Spin conditions in density-matrix bounds: CoCN, (6e, 7o)

The model geometry, chosen for the triplet, is linear, with these bond lengths in Å: Co–C 1.79; C–N 1.18. H is the Coulomb Hamiltonian of 6 electrons in the 7 natural orbitals of a CASSCF/def2-SVP solution, averaged equally over ³A₂ and ¹A₁, with 17 inner orbitals (9 a₁, 4 b₁, 4 b₂) kept full. This finite model is defined by its integrals in double precision, and its lower bounds say nothing about the continuum.

Orbitals (C2v labels; main atomic weights; outer means beyond the valence shells):
1 (a₁): σ on N; N 2s 51%, N 2p 47%
2 (a₁): σ on Co; Co 3d 58%, Co 4s 40%
3 (a₁), 4 (a₂): Co 3dδ
5 (a₁): σ*(Co–C); Co 4s 45%, Co 3d 37%
6 (b₂): π*(C–N); N 2p 40%, C 2p 39%, non-valence 21%
7 (b₁): outer Co pπ

The determinant Φ with occupations |2211000⟩ and unpaired spins up lies at −1473.3005 hartree. E is H's lowest triplet eigenvalue, in millihartree (mEh) from there, and −E will be called the correlation energy. How much does each way of imposing the spin tighten the lower bound, and can the bounds order the triplet and the singlet of this H?

Energy bounds are rounded outwards (lower ones down, upper ones up). The gaps and percentages that follow come from the printed numbers, and are rounded up where marked ≤.

⟨H⟩ is linear in the one- and two-electron density matrices (the moments), so its minimum under conditions that every state obeys is a lower bound, here certified in interval arithmetic. The minimizing moments are called the optimum. With annihilators a, occupations n = a†a and their total N, ⟨B†B⟩ ≥ 0 for any linear combination B of monomials aa (D), a†a† (Q) or a†a (G). For aaa (T1) or a†aa (T2), the three-electron terms cancel in ⟨B†B + BB†⟩ ≥ 0. T2′ is ⟨B†B + CC†⟩ ≥ 0, where C is of type a†aa and B adds single annihilators to it.

Full CI (149 ³A₂ functions) gives a state Ψ with the leading weights |2211000⟩ 0.678, |2111100⟩ 0.173, |2011200⟩ 0.141, |0211020⟩ 0.0029, |2011002⟩ 0.0015, |0111120⟩ 0.00073 and occupations 1.992, 1.537, 1.000, 1.000, 0.459, 0.008, 0.004. Ψ proves E ≤ −90.138 and is numerically exact, so a lower bound's gap to that is its own slack. The lowest singlet (¹A₁, led by |2220000⟩ 0.423, |2202000⟩ 0.417) is at most −25.537, the lowest quintet (⁵A₂, led by |2111100⟩ 0.9958, |0111120⟩ 0.0042) is at most −80.1 and the lowest septet (⁷B₂, led by |1111101⟩ 1.00) is at most 538.3.

With only ⟨X(N − 6)⟩ = 0, for X = 1 or a†a, every spin is admitted. ⟨X(S_z − 1)⟩ = 0 admits every S ≥ 1. ⟨S²⟩ = 2 on spin-averaged moments admits mixtures, such as 2/3 singlet and 1/3 quintet (2/3×0 + 1/3×6 = 2). Those trial states give 2/3×(−25.537) + 1/3×(−80.1) ≈ −43.7, which is above E, so this mixture does no harm. One can also fix ⟨S²⟩ together with any S_z of the triplet. In the top component, S_z = 1, which is Ψ's and has 4 ↑ and 2 ↓ electrons, ⟨S₋S₊⟩ = 2 − 1×2 = 0, so ⟨XS₊⟩ = 0 as well.

Lower bounds on E, with gaps over the correlation energy (– was not run):
imposed | moments | DQG | DQG+T1 | DQG+T1+T2′ | seconds | ⟨S²⟩ at DQG
no spin | 215 | −97.15 (7.8%) | −91.278 (1.3%) | −90.154 (0.018%) | 0.1/0.3/1.3 | 2.17
S², averaged | 215 | −96.93 (7.5%) | −90.603 (0.52%) | −90.143 (0.0055%) | 0.1/0.3/1.2 | 2.00
S_z = 1 alone | 513 | −90.457 (0.35%) | −90.202 (0.071%) | – | 0.4/0.9 | 2.02
S², S_z = 0 | 513 | −96.47 (7.0%) | −90.511 (0.41%) | – | 0.3/0.7 | 2.00
S², S_z = 1, S₊ | 513 | −90.331 (0.21%) | −90.193 (0.061%) | −90.139 (≤ 0.0012%) | 0.4/0.7/5.2 | 2.00

The top component closes 97% of the averaged DQG gap. In a true triplet, the projection theorem gives that component's n↑, n↓ = n/2 ± 1/2 ⟨s·S⟩ for an orbital with occupation n and spin s. At the DQG optima (uncertified):
orbital | n↑, n↓ in Ψ | top component | averaged n | averaged ⟨s·S⟩ | implied n↑, n↓
1 | 0.996, 0.996 | 0.996, 0.995 | 1.989 | −0.014 | 0.988, 1.002
2 | 0.815, 0.722 | 0.815, 0.720 | 1.541 | 0.109 | 0.825, 0.716
3 | 0.955, 0.045 | 0.955, 0.046 | 1.026 | 0.954 | 0.990, 0.036
4 | 0.957, 0.043 | 0.957, 0.044 | 1.026 | 0.970 | 0.998, 0.028
5 | 0.271, 0.188 | 0.271, 0.188 | 0.403 | −0.017 | 0.193, 0.210
6 | 0.004, 0.004 | 0.004, 0.004 | 0.009 | −0.003 | 0.003, 0.006
7 | 0.002, 0.002 | 0.002, 0.002 | 0.007 | 0.000 | 0.004, 0.004
No triplet has n₁↓ = 1.002.

With S_z = 1 alone, the DQG optimum breaks ⟨XS₊⟩ = 0 for X = a†₂↓a₂↑.
term of XS₊ | Ψ | that optimum
a†₁↑a†₂↓a₂↑a₁↓ | 0.000 | 0.000
n₂↓ − n₂↑n₂↓ | 0.041 | 0.043
a†₂↓a†₃↑a₃↓a₂↑ | −0.042 | −0.040
a†₂↓a†₄↑a₄↓a₂↑ | −0.042 | −0.040
a†₂↓a†₅↑a₅↓a₂↑ | 0.043 | 0.045
a†₂↓a†₆↑a₆↓a₂↑ | 0.000 | 0.000
a†₂↓a†₇↑a₇↓a₂↑ | 0.000 | 0.000
sum | 0.000 | 0.008

Even in the top component, the DQG optimum violates T1, for example on orbitals 1 [σ on N], 6 [π*(C–N)] and 7 [outer Co pπ]. Take B₁ = a₇↓a₆↓a₆↑ and B₂ = a₇↓a₁↓a₁↑ (braces are anticommutators).
rounded mean of | Ψ | DQG
{B₁†, B₁} = n₆↑n₆↓n₇↓ + (1−n₆↑)(1−n₆↓)(1−n₇↓) = 1 − n₆↑ − n₆↓ − n₇↓ + n₆↑n₆↓ + n₆↑n₇↓ + n₆↓n₇↓ | 0.9939 | 0.9967
{B₂†, B₂} = n₁↑n₁↓n₇↓ + (1−n₁↑)(1−n₁↓)(1−n₇↓) | 0.0061 | 0.0027
{B₁†, B₂} = [n₇↓ + (1−n₇↓)]a†₆↑a†₆↓a₁↓a₁↑ = a†₆↑a†₆↓a₁↓a₁↑ | −0.0648 | −0.0651
In the last column the cross term's size exceeds the Cauchy–Schwarz limit √(0.9967×0.0027) = 0.0519. For B = B₁ + 12B₂, ⟨B†B + BB†⟩ = 0.9967 + 144×0.0027 − 24×0.0651 = −0.1769, against 0.3171 in Ψ. Alone, this 2×2 block gives E ≥ −90.324, closing 3.6% of the gap.

With averaged moments, the DQG optimum violates T1, for example on orbitals 2 [σ on Co], 4 [Co 3dδ] and 5 [σ*(Co–C)]. Take B₁ = a₄↑a₂↓a₂↑ and B₂ = a₅↑a₄↓a₂↑.
rounded mean of | averaged Ψ | DQG
{B₁†, B₁} = n₂↑n₂↓n₄↑ + (1−n₂↑)(1−n₂↓)(1−n₄↑) = 1 − n₂↑ − n₂↓ − n₄↑ + n₂↑n₂↓ + n₂↑n₄↑ + n₂↓n₄↑ | 0.413 | 0.461
{B₂†, B₂} = n₂↑n₄↓n₅↑ + (1−n₂↑)(1−n₄↓)(1−n₅↑) | 0.088 | 0.008
{B₁†, B₂} = [n₂↑ + (1−n₂↑)]a†₂↓a†₄↑a₅↑a₄↓ = a†₂↓a†₄↑a₅↑a₄↓ | −0.167 | −0.126
In the last column the cross term's size exceeds the Cauchy–Schwarz limit √(0.461×0.008) = 0.061. For B = B₁ + 3B₂, ⟨B†B + BB†⟩ = 0.461 + 9×0.008 − 6×0.126 = −0.223, against 0.203 in the averaged Ψ.

The singlet is bounded with averaged moments and ⟨S²⟩ = 0. With the top component's bounds and the two trial energies, that encloses its height above the triplet.
conditions | singlet ≥ | at least | at most
DQG | −28.03 | −28.03 − (−90.138) = 62.108 | −25.537 − (−90.331) = 64.794
DQG+T1 | −25.800 | −25.800 − (−90.138) = 64.338 | −25.537 − (−90.193) = 64.656
DQG+T1+T2′ | −25.540 | −25.540 − (−90.138) = 64.598 | −25.537 − (−90.139) = 64.602
DQG proves that the triplet is the lower of the two in these orbitals, and the last rung pins the splitting to a width of 0.004, or 0.0062% of the trial energies' difference.